Is the CCSD density matrix that of any state? BCl₂⁺ with Cl1–B–Cl2 at 105°, (12e, 10o)

The model geometry is linear, with these bond lengths in Å: each B–Cl 1.62. From there the angle Cl1–B–Cl2 is set to 105°. H is the Coulomb Hamiltonian of 12 electrons in the 10 natural orbitals of a ¹A₁ CASSCF/def2-SVP solution, with 13 inner orbitals (6 a₁, 1 a₂, 1 b₁, 5 b₂) kept full. This finite model is defined by its integrals in double precision, and its lower bounds say nothing about the continuum.

Orbitals (C2v labels; main atomic weights):
1 (a₁): in-plane π(B–Cl); Cl 3p 78%, B 2p 17%
2 (b₂): nonbonding; Cl 3p 96%
3 (a₂): nonbonding π; Cl 3p 100%
4 (b₁): π(B–Cl); Cl 3p 74%, B 2p 24%
5 (b₂): σ(B–Cl); Cl 3p 70%, B 2p 26%
6 (a₁): σ(B–Cl); Cl 3p 68%, B 2s 25%
7 (a₁): in-plane π*(B–Cl); B 2p 35%, B 2s 29%, non-valence 12%
8 (b₁): π*(B–Cl); B 2p 67%, Cl 3p 24%
9 (b₂): σ*(B–Cl); B 2p 43%, Cl 3p 28%, non-valence 19%
10 (a₁): σ*(B–Cl); B 2p 26%, Cl 3p 25%, B 2s 21%, non-valence 18%

The determinant Φ with occupations |2222220000⟩ lies at −943.0048 hartree. E is H's lowest singlet eigenvalue, in millihartree (mEh) from there, and −E will be called the correlation energy. Which positivity conditions do the CCSD moments break, and does that take the CCSD energy below E?

Energy bounds are rounded outwards (lower ones down, upper ones up), and the Hartree–Fock, MP2, CCSD and CCSD(T) energies towards E. The bounds' gaps, and the percentages that follow, come from the printed numbers.

⟨H⟩ is linear in the one- and two-electron density matrices (the moments), so its minimum under conditions that every state obeys is a lower bound, here certified in interval arithmetic. The minimizing moments are called the optimum. With annihilators a, occupations n = a†a and their total N, ⟨B†B⟩ ≥ 0 for any linear combination B of monomials aa (D), a†a† (Q) or a†a (G). For aaa (T1) or a†aa (T2), the three-electron terms cancel in ⟨B†B + BB†⟩ ≥ 0. The moments are spin-invariant, and obey the sum rules ⟨X(N − 12)⟩ = ⟨XS_z⟩ = 0 for X = 1 or a†a.

Full CI (3,564 ¹A₁ functions) gives a state Ψ with the leading weights |2222220000⟩ 0.937, |2222111010⟩ 0.0063, |2222202000⟩ 0.0051, |2221211100⟩ 0.0047, |2221120110⟩ 0.0037, |2212121100⟩ 0.0037. Ψ proves E ≤ −92.804 and is numerically exact, so a lower bound's gap to that is its own slack. MP2, CCSD (iterated from the CISD amplitudes) and CCSD(T) are floating-point values for the same H, on the restricted Hartree–Fock solution that Φ relaxes to. Its HOMO–LUMO gap is 0.53 hartree. In mEh from Φ, it lies at −1.700, MP2 at −80.525, CCSD at −89.283 and CCSD(T) at −92.489.

The CCSD moments are symmetrized matrix elements between its left (Λ) and right states. They obey the sum rules and give its energy, but since the two states differ, squares need not be positive. Like the optima, they are uncertified. In this selection, n with no arrow counts both spins, and S is an orbital's spin.
rounded mean of | Ψ | CCSD | DQG+T1+T2 | DQG
n₁ | 1.987 | 1.989 | 1.987 | 1.983
n₂ | 1.984 | 1.988 | 1.983 | 1.978
n₃ | 1.982 | 1.986 | 1.982 | 1.976
n₄ | 1.981 | 1.983 | 1.980 | 1.975
n₅ | 1.968 | 1.971 | 1.968 | 1.964
n₆ | 1.967 | 1.969 | 1.966 | 1.960
n₇ | 0.046 | 0.039 | 0.047 | 0.062
n₈ | 0.038 | 0.031 | 0.039 | 0.045
n₉ | 0.025 | 0.024 | 0.025 | 0.030
n₁₀ | 0.022 | 0.020 | 0.022 | 0.027
a†₇↑a†₇↓a₆↓a₆↑ | −0.072 | −0.070 | −0.072 | −0.087
a†₈↑a†₈↓a₄↓a₄↑ | −0.050 | −0.048 | −0.051 | −0.063
a†₈↑a†₈↓a₃↓a₃↑ | −0.048 | −0.043 | −0.048 | −0.057
S₃·S₈ | −0.009 | −0.007 | −0.009 | −0.009
S₆·S₇ | −0.007 | −0.006 | −0.007 | −0.006

An eigenvalue is the least value of a condition's mean square over B with coefficients of norm 1. For the CCSD moments:
condition | eigenvalue | its operator B
D | −0.00005 | 0.80 a₉↓a₉↑ − 0.33 a₁₀↓a₇↑ + 0.33 a₁₀↑a₇↓ − 0.27 a₈↓a₈↑ + 0.26 a₁₀↓a₁₀↑ + …
Q | −0.00007 | 0.73 a†₄↑a†₄↓ + 0.48 a†₃↑a†₃↓ − 0.31 a†₆↑a†₆↓ + 0.21 a†₁↑a†₆↓ − 0.21 a†₁↓a†₆↑ + …
G | −0.00006 | 0.41 a†₁↑a₇↑ + 0.41 a†₁↓a₇↓ − 0.37 a†₄↑a₈↑ − 0.37 a†₄↓a₈↓ + 0.32 a†₅↑a₉↑ + …
T1 | above −10⁻⁵ | –
T2 | −0.00011 | 0.30 n₇↓a₇↑ + 0.26 a†₅↑a₉↑a₆↑ + 0.23 a†₄↑a₈↑a₆↑ + 0.20 n₉↓a₇↑ + 0.20 a†₇↓a₈↓a₈↑ + …

CCSD violates D, for example on orbitals 1 [in-plane π(B–Cl)], 2 [nonbonding], 5, 6 [σ(B–Cl)], 7 [in-plane π*(B–Cl)] and 10 [σ*(B–Cl)]. Take B₁ = a₅↑a₂↑, B₂ = a₆↑a₁↑ and B₃ = a₁₀↑a₇↑.
rounded mean of | Ψ | CCSD
B₁†B₁ = n₂↑n₅↑ | 0.977019 | 0.979927
B₂†B₂ = n₁↑n₆↑ | 0.977712 | 0.979365
B₃†B₃ = n₇↑n₁₀↑ | 0.001707 | 0.001267
B₁†B₂ = a†₂↑a†₅↑a₆↑a₁↑ | 0.000693 | 0.000620
B₁†B₃ = a†₂↑a†₅↑a₁₀↑a₇↑ | −0.028197 | −0.027512
B₂†B₃ = a†₁↑a†₆↑a₁₀↑a₇↑ | −0.022977 | −0.022429
For B = 4B₁ + 3B₂ + 130B₃, the last column gives ⟨B†B⟩ = 16×0.979927 + 9×0.979365 + 16900×0.001267 + 24×0.000620 − 1040×0.027512 − 780×0.022429 = −0.186803, against 6.049704 in Ψ.

CCSD violates Q, for example on orbitals 4 [π(B–Cl)], 5 [σ(B–Cl)], 8 [π*(B–Cl)] and 9 [σ*(B–Cl)]. Take B₁ = a†₈↑a†₉↑ and B₂ = a†₄↑a†₅↑.
rounded mean of | Ψ | CCSD
B₁†B₁ = (1−n₈↑)(1−n₉↑) = 1 − n₈↑ − n₉↑ + n₈↑n₉↑ | 0.970028 | 0.973550
B₂†B₂ = (1−n₄↑)(1−n₅↑) = 1 − n₄↑ − n₅↑ + n₄↑n₅↑ | 0.001067 | 0.000775
B₁†B₂ = a₉↑a₈↑a†₄↑a†₅↑ = a†₄↑a†₅↑a₉↑a₈↑ | −0.028606 | −0.027900
In the last column the cross term's size exceeds the Cauchy–Schwarz limit √(0.973550×0.000775) = 0.027468. For B = B₁ + 32B₂, ⟨B†B⟩ = 0.973550 + 1024×0.000775 − 64×0.027900 = −0.018450, against 0.231852 in Ψ.

CCSD violates G, for example on orbitals 2 [nonbonding], 3 [nonbonding π], 7 [in-plane π*(B–Cl)] and 8 [π*(B–Cl)]. Take B₁ = a†₈↑a₃↓, B₂ = a†₃↑a₈↓ and B₃ = a†₂↑a₇↓.
rounded mean of | Ψ | CCSD
B₁†B₁ = n₃↓(1−n₈↑) = n₃↓ − n₃↓n₈↑ | 0.974719 | 0.979417
B₂†B₂ = (1−n₃↑)n₈↓ = n₈↓ − n₃↑n₈↓ | 0.002826 | 0.001914
B₃†B₃ = (1−n₂↑)n₇↓ = n₇↓ − n₂↑n₇↓ | 0.002280 | 0.001473
B₁†B₂ = a†₃↓a₈↑a†₃↑a₈↓ = −a†₃↑a†₃↓a₈↓a₈↑ | 0.047707 | 0.043104
B₁†B₃ = a†₃↓a₈↑a†₂↑a₇↓ = a†₂↑a†₃↓a₈↑a₇↓ | −0.003014 | −0.003376
B₂†B₃ = a†₈↓a₃↑a†₂↑a₇↓ = −a†₂↑a†₈↓a₇↓a₃↑ | −0.000382 | −0.000349
For B = B₁ − 22B₂ − 3B₃, the last column gives ⟨B†B⟩ = 0.979417 + 484×0.001914 + 9×0.001473 − 44×0.043104 + 6×0.003376 − 132×0.000349 = −0.003338, against 0.231575 in Ψ.

The lower bounds L are:
conditions | L | gap over −E | seconds
DQ | −579.884 | 525% | 0.2
DQG | −106.750 | 15% | 0.3
DQG+T1 | −99.666 | 7.4% | 1
DQG+T1+T2 | −93.418 | 0.66% | 8.4
Each comes with an identity ⟨H⟩ − L = a sum of squares, which holds for any moments that obey the sum rules. Split by condition, the certificates found give, in mEh:
certificate | moments | D | Q | G | T1 | T2 | rounding | ⟨H⟩ − L
DQ | Ψ | 103.083 | 383.996 | – | – | – | 0.001 | 487.080
DQ | CCSD | 102.073 | 388.528 | – | – | – | 0.000 | 490.601
DQG | Ψ | 1.013 | 4.188 | 8.744 | – | – | 0.001 | 13.946
DQG | CCSD | 0.950 | 4.481 | 12.036 | – | – | 0.000 | 17.467
DQG+T1 | Ψ | 0.144 | 0.906 | 2.433 | 3.378 | – | 0.001 | 6.862
DQG+T1 | CCSD | 0.130 | 1.167 | 5.771 | 3.314 | – | 0.001 | 10.383
DQG+T1+T2 | Ψ | 0.000 | 0.050 | 0.126 | 0.000 | 0.437 | 0.001 | 0.614
DQG+T1+T2 | CCSD | 0.000 | 0.209 | 0.639 | 0.000 | 3.287 | 0.000 | 4.135

CCSD is at least 3.521 mEh above E (about 3.8% of −E), although no state has its moments. CCSD(T) is at least 0.315 mEh above E (about 0.34% of −E). MP2 is at least 12.279 mEh above E (about 13% of −E).